Two-sided bounds on the three lowest D levels of charges −1, −2/3, +4 with masses 1, 2, ∞

Particles 1, 2 and 3 have charges −1, −2/3, +4 and masses 1, 2, ∞, and move in continuous space. With ħ = 1,
H = p₁²/2 + p₂²/4 − 4/r₁ − 8/(3r₂) + 2/(3r₁₂),
where r₁ and r₂ are measured from particle 3.
The D sector has L = 2 and even parity. Its continuum starts at E∞ = −8, the 1s energy of the pair (1, 3). Enclose its lowest levels E₁ ≤ E₂ ≤ E₃, relative to the binding energies Bₖ = E∞ − Eₖ.

Bounds and the final ranges are rounded outwards (lower ends down, upper ends up). Gaps, shortfalls and percentages come from the printed numbers, unless stated otherwise.

Dropping the repulsion. Removing the positive term 2/(3r₁₂) lowers every level and leaves the hydrogenic energies −8/n₁² − 64/(9n₂²), of which those with both particles above 1s lie in the continuum. So E₁ ≥ −8.7902 (1s3d), E₂ ≥ −8.4445 (1s4d), E₃ ≥ −8.2845 (1s5d) and E₄ ≥ −8.1976 (1s6d). Particle 1's orbital is named first. The radial functions begin 1s ∝ exp(−4r₁), 3d ∝ r₂² exp(−(16/9)r₂), 4d ∝ r₂²(1 − (4/9)r₂) exp(−(4/3)r₂), 5d ∝ r₂²(1 − 0.711r₂ + 0.108r₂²) exp(−1.067r₂) and 6d ∝ r₂²(1 − (8/9)r₂ + 0.226r₂² − 0.0167r₂³) exp(−(8/9)r₂).

Bazley's projection. Part of the repulsion can be put back: summed over the lowest j of these states, Cauchy–Schwarz gives 1/r₁₂ ≥ Σ |m⟩(D⁻¹)ₘₙ⟨n| with Dₘₙ = ⟨m|r₁₂|n⟩. For 1s3d, 1s4d, 1s5d and 1s6d,
D ≈ [2.01, −0.625, −0.244, −0.142; −0.625, 3.96, −1.15, −0.451; −0.244, −1.15, 6.48, −1.78; −0.142, −0.451, −1.78, 9.57],
(2/3)D⁻¹ ≈ [0.357, 0.0663, 0.0290, 0.0138; 0.0663, 0.193, 0.0416, 0.0178; 0.0290, 0.0416, 0.118, 0.0243; 0.0138, 0.0178, 0.0243, 0.0752],
whose diagonal keeps 91%, 87%, 83% and 76% of their mean repulsions 0.394, 0.222, 0.142 and 0.0986. Adding such a matrix, unrounded, to the j energies and diagonalizing gives the bounds below, for some of the j tried. States left out keep their energies, and are named in brackets where they set a bound.
j | up to | E₁ ≥ | E₂ ≥ | E₃ ≥ | E₄ ≥
1 | 1s3d | −8.4578 | −8.4445 (1s4d) | −8.2845 (1s5d) | −8.1976 (1s6d)
2 | 1s4d | −8.4567 | −8.2845 (1s5d) | −8.2512 | −8.1976 (1s6d)
3 | 1s5d | −8.4557 | −8.2565 | −8.1976 (1s6d) | −8.1528
4 | 1s6d | −8.4552 | −8.2562 | −8.1636 | −8.1452 (1s7d)
5 | 1s7d | −8.4550 | −8.2559 | −8.1636 | −8.1133
15 | 1s17d | −8.4544 | −8.2554 | −8.1632 | −8.1132

Temple and Lehmann. Take the bound on E₄ as ρ = −8.1132. No level lies between E₃ and ρ, so (H − E₃)(H + 8.1132) ≥ 0. Any ψ with ⟨H⟩ < −8.1132 and variance σ² then gives E₃ ≥ ⟨H⟩ − σ²/(−8.1132 − ⟨H⟩). Temple's bound uses the third Rayleigh–Ritz function, and Lehmann's the function that maximizes the right-hand side, among
ψ = [w₂²P(Ω) + w₁w₂P(Ω − 2) + w₁²P(Ω − 4)] exp(−4r₁ − 0.8r₂) + [w₁²P(Ω − 1) + w₁w₂P(Ω − 2)] exp(−0.67r₁ − 5.3r₂) + [w₂²P(Ω − 2) + w₁w₂P(Ω − 3)] exp(−3.1r₁ − 3.1r₂),
where wⱼ = xⱼ + iyⱼ, and each P(n) is any polynomial of degree n in r₁, r₂, r₁₂ (absent for n < 0). For φ = w₂² exp(−4r₁ − 0.8r₂), with θᵢ the angle at particle i,
Hφ/φ ≈ −8.16 − 1.47/r₂ + 2/(3r₁₂),
[H, r₁₂]φ/φ ≈ −2.5/r₁₂ + 4 cos θ₁ + 0.4 cos θ₂ + w₁/(w₂r₁₂),
so a factor 1 + (4/9)r₁₂ cancels φ's pole at r₁₂ = 0. The table gives the Ritz upper bound, that function's variance, the two lower bounds, and the gap from Lehmann to Ritz.
Ω | terms | Ritz | σ² | Temple | Lehmann | gap/B₃ | seconds
1 | 5 | −7.63 | 0.0254 | – | – | – | 0.01
2 | 17 | −8.160 | 0.00119 | −8.186 | −8.182 | 0.14 | 0.04
3 | 43 | −8.16017 | 1.59e-4 | −8.1636 | −8.1628 | 0.016 | 0.1
4 | 90 | −8.160178 | 3.59e-5 | −8.16095 | −8.16068 | 0.0031 | 0.4
5 | 165 | −8.1601794 | 8.96e-6 | −8.16038 | −8.16030 | 7.5e-4 | 1
6 | 275 | −8.1601795 | 2.49e-6 | −8.160233 | −8.160209 | 1.8e-4 | 4
Up to Ω = 1 the Ritz value exceeds −8.1132, so no lower bound is given. Interval arithmetic certifies −8.160209 ≤ E₃ ≤ −8.1601795, and the upper bound gives the scale B₃ ≈ 0.1602.

A certificate of 10 terms:
ψ = (1 − 0.5r₂ + 0.043r₂² − 0.000027r₁₂² + 0.002r₂³) w₂² exp(−4r₁ − 0.8r₂) + (0.12 − 0.21r₂ − 0.17r₁ + 0.27r₁₂) w₂² exp(−3.1r₁ − 3.1r₂) + (−0.031) w₁w₂ exp(−3.1r₁ − 3.1r₂)
has ⟨H⟩ ≈ −8.15988 and σ² ≈ 1.67e-4. Subtracting 1.67e-4/0.04668 gives E₃ ≥ −8.1635, which is 0.021 B₃ short of the upper bound. Refitting without each term in turn, with unrounded coefficients, multiplies the shortfall by 4.8, 2.9, 1.3, 1.0, 1.2, 1.1, 1.8, 1.3, 3.6, 1.1. With so few terms the bound is still weaker than Bazley's −8.1632.

What mattered for E₃. With the space at Ω = 4 restricted in one way at a time, the unrounded bounds lie this far from the unrounded Ritz value at Ω = 6, in units of B₃:
restriction | terms | Ritz above | Lehmann below
full space | 90 | 4.7e-6 | 0.0031
without exp(−0.67r₁ − 5.3r₂) | 60 | 5.0e-6 | 0.0031
without exp(−3.1r₁ − 3.1r₂) | 76 | 2.9e-4 | 0.030
no r₁₂ in P | 47 | 3.5e-4 | 0.031
even powers of r₁₂ in P | 60 | 1.0e-4 | 0.024
P linear in r₁₂ | 73 | 1.4e-5 | 0.0079
P quadratic in r₁₂ | 85 | 4.7e-6 | 0.0031
only the factor w₂² | 45 | 3.2e-5 | 0.0067
exact cusps for each factor and exponential | 58 | 0.0093 | 0.047

Level 2. The lower bound on E₃, rounded down, now serves as ρ = −8.1603, with
ψ = [w₂²P(Ω) + w₁w₂P(Ω − 2) + w₁²P(Ω − 4)] exp(−4r₁ − 0.77r₂) + [w₁²P(Ω − 1) + w₁w₂P(Ω − 2)] exp(−0.64r₁ − 5.3r₂) + [w₂²P(Ω − 2) + w₁w₂P(Ω − 3)] exp(−3.1r₁ − 3.1r₂). Its first term has Hφ/φ ≈ −8.1482 − 1.51/r₂ + 2/(3r₁₂).
Ω | terms | Ritz | σ² | Temple | Lehmann | gap/B₂ | seconds
1 | 5 | −8.230 | 0.00248 | −8.266 | −8.260 | 0.12 | 0.02
2 | 17 | −8.2467 | 0.00659 | −8.323 | −8.2524 | 0.023 | 0.06
3 | 43 | −8.2501 | 0.00122 | −8.264 | −8.2513 | 0.0048 | 0.2
4 | 90 | −8.250321 | 1.422e-4 | −8.2520 | −8.25053 | 8.3e-4 | 0.4
5 | 165 | −8.250329 | 1.78e-5 | −8.25053 | −8.250406 | 3.1e-4 | 1
6 | 275 | −8.2503299 | 4.53e-6 | −8.250381 | −8.250355 | 1.0e-4 | 4
At Ω = 2, by the unrounded values, Lehmann gives up about 0.052 in ⟨H⟩ to cut σ² from 0.00659 to 0.00199. So −8.250355 ≤ E₂ ≤ −8.2503299, and the upper bound gives the scale B₂ ≈ 0.2503.

A certificate of 9 terms:
ψ = (r₂ − 0.19r₂² − 0.044r₁r₂ + 0.044r₁r₁₂ − 0.019r₂³ + 0.0098r₁r₂² − 0.0098r₁r₂r₁₂) w₂² exp(−4r₁ − 0.77r₂) + (1.3 − 0.95r₁) w₂² exp(−3.1r₁ − 3.1r₂)
has ⟨H⟩ ≈ −8.19782 and σ² ≈ 0.00202. Subtracting 0.00202/0.03752 gives E₂ ≥ −8.2517, which is 0.0055 B₂ short of the upper bound. Refitted without each term in turn, the shortfall grows by factors of 6.9, 2.0, 1.2, 1.2, 2.0, 1.3, 1.3, 1.2, 1.2.

Lehmann's bound on E₂ at Ω = 4, with other proved values of ρ, each rounded down, and its shortfall from the upper bound −8.2503299:
level that ρ bounds, and how | ρ | E₂ ≥ | shortfall/B₂
E₃, Bazley, j = 3 | −8.1976 | −8.25135 | 0.0041
E₃, Bazley, j = 15 | −8.1632 | −8.25089 | 0.0022
E₃, as above | −8.1603 | −8.25053 | 8.0e-4

Level 1. The lower bound on E₂, rounded down, now serves as ρ = −8.251, with
ψ = [w₂²P(Ω) + w₁w₂P(Ω − 2) + w₁²P(Ω − 4)] exp(−4r₁ − 2.3r₂) + [w₁²P(Ω − 1) + w₁w₂P(Ω − 2)] exp(−1.9r₁ − 5.3r₂) + [w₂²P(Ω − 2) + w₁w₂P(Ω − 3)] exp(−4r₁ − 4r₂). Its first term has Hφ/φ ≈ −9.3225 + 0.783/r₂ + 2/(3r₁₂).
Ω | terms | Ritz | σ² | Temple | Lehmann | gap/B₁ | seconds
0 | 1 | −8.21 | 0.269 | – | – | – | 0.01
1 | 5 | −8.399 | 0.0593 | −8.80 | −8.63 | 0.52 | 0.02
2 | 17 | −8.439 | 0.0138 | −8.513 | −8.454 | 0.034 | 0.06
3 | 43 | −8.4446 | 0.00199 | −8.455 | −8.4460 | 0.0031 | 0.2
4 | 90 | −8.44508 | 1.905e-4 | −8.44607 | −8.44520 | 2.7e-4 | 0.5
5 | 165 | −8.4451169 | 1.382e-5 | −8.445189 | −8.445128 | 2.5e-5 | 2
6 | 275 | −8.4451186 | 9.86e-7 | −8.4451237 | −8.4451198 | 2.7e-6 | 5
Up to Ω = 0 the Ritz value exceeds −8.251, so no lower bound is given. At Ω = 2, by the unrounded values, Lehmann gives up about 0.0052 in ⟨H⟩ to cut σ² from 0.0138 to 0.00361. So −8.4451198 ≤ E₁ ≤ −8.4451186, and the upper bound gives the scale B₁ ≈ 0.4451.

A certificate of 8 terms:
ψ = (r₂ − 0.27r₂² − 0.071r₁r₂ + 0.011r₂r₁₂ + 0.069r₁r₁₂ + 0.22r₂³) w₂² exp(−4r₁ − 2.3r₂) + (0.36 + 0.16r₁₂) w₂² exp(−4r₁ − 4r₂)
has ⟨H⟩ ≈ −8.44108 and σ² ≈ 0.00192. Subtracting 0.00192/0.19008 gives E₁ ≥ −8.4512, which is 0.014 B₁ short of the upper bound. Refitted without each term in turn, the shortfall grows by factors of 12, 1.5, 1.8, 1.2, 1.8, 4.6, 3.1, 1.6.

Uncertified moments of three trial functions for E₁, where a cusp is the mean logarithmic slope of ψ at contact:
function | Ritz, Ω = 2 | Lehmann, Ω = 2 | Ritz, Ω = 6
⟨r₁⟩ | 0.3751 | 0.3751 | 0.3751
⟨r₂⟩ | 2.433 | 2.262 | 2.619
⟨r₁₂⟩ | 2.465 | 2.297 | 2.649
⟨1/r₁₂⟩ | 0.4668 | 0.5004 | 0.4442
cusp in r₁ (Kato's value: −4) | −3.997 | −3.999 | −4.000

Bazley's slack. At j = 15, with an eigenvector of about 0.949 1s3d − 0.307 1s4d − 0.057 1s5d − 0.027 1s6d + …, the bound E₁ ≥ −8.4544 falls short of the best upper bound by 0.021 B₁. By the unrounded bounds, adding the single state 2p2p recovers 4.6% of the shortfall, 2s3d 0.86%, 2p3p 4.3%, 3p2p 0.42%, 3d2s 0.0029% and 3s3d 0.078%. These gains needn't add, and these states together recover 9.4%.

What follows. Far out, particle 2 feels −2/r and has reduced mass 2, so B = 4/ν² defines an effective quantum number ν. The last 3 columns show how far each lower bound falls short of the best upper one, divided by that level's scale.
k | Bₖ | ν | no repulsion | Bazley | Lehmann
1 | 0.4451186 to 0.4451198 | 2.9977 to 2.9978 | 0.78 | 0.021 | 2.7e-6
2 | 0.2503299 to 0.2503550 | 3.9971 to 3.9974 | 0.78 | 0.020 | 1.0e-4
3 | 0.1601795 to 0.1602090 | 4.9967 to 4.9972 | 0.78 | 0.019 | 1.8e-4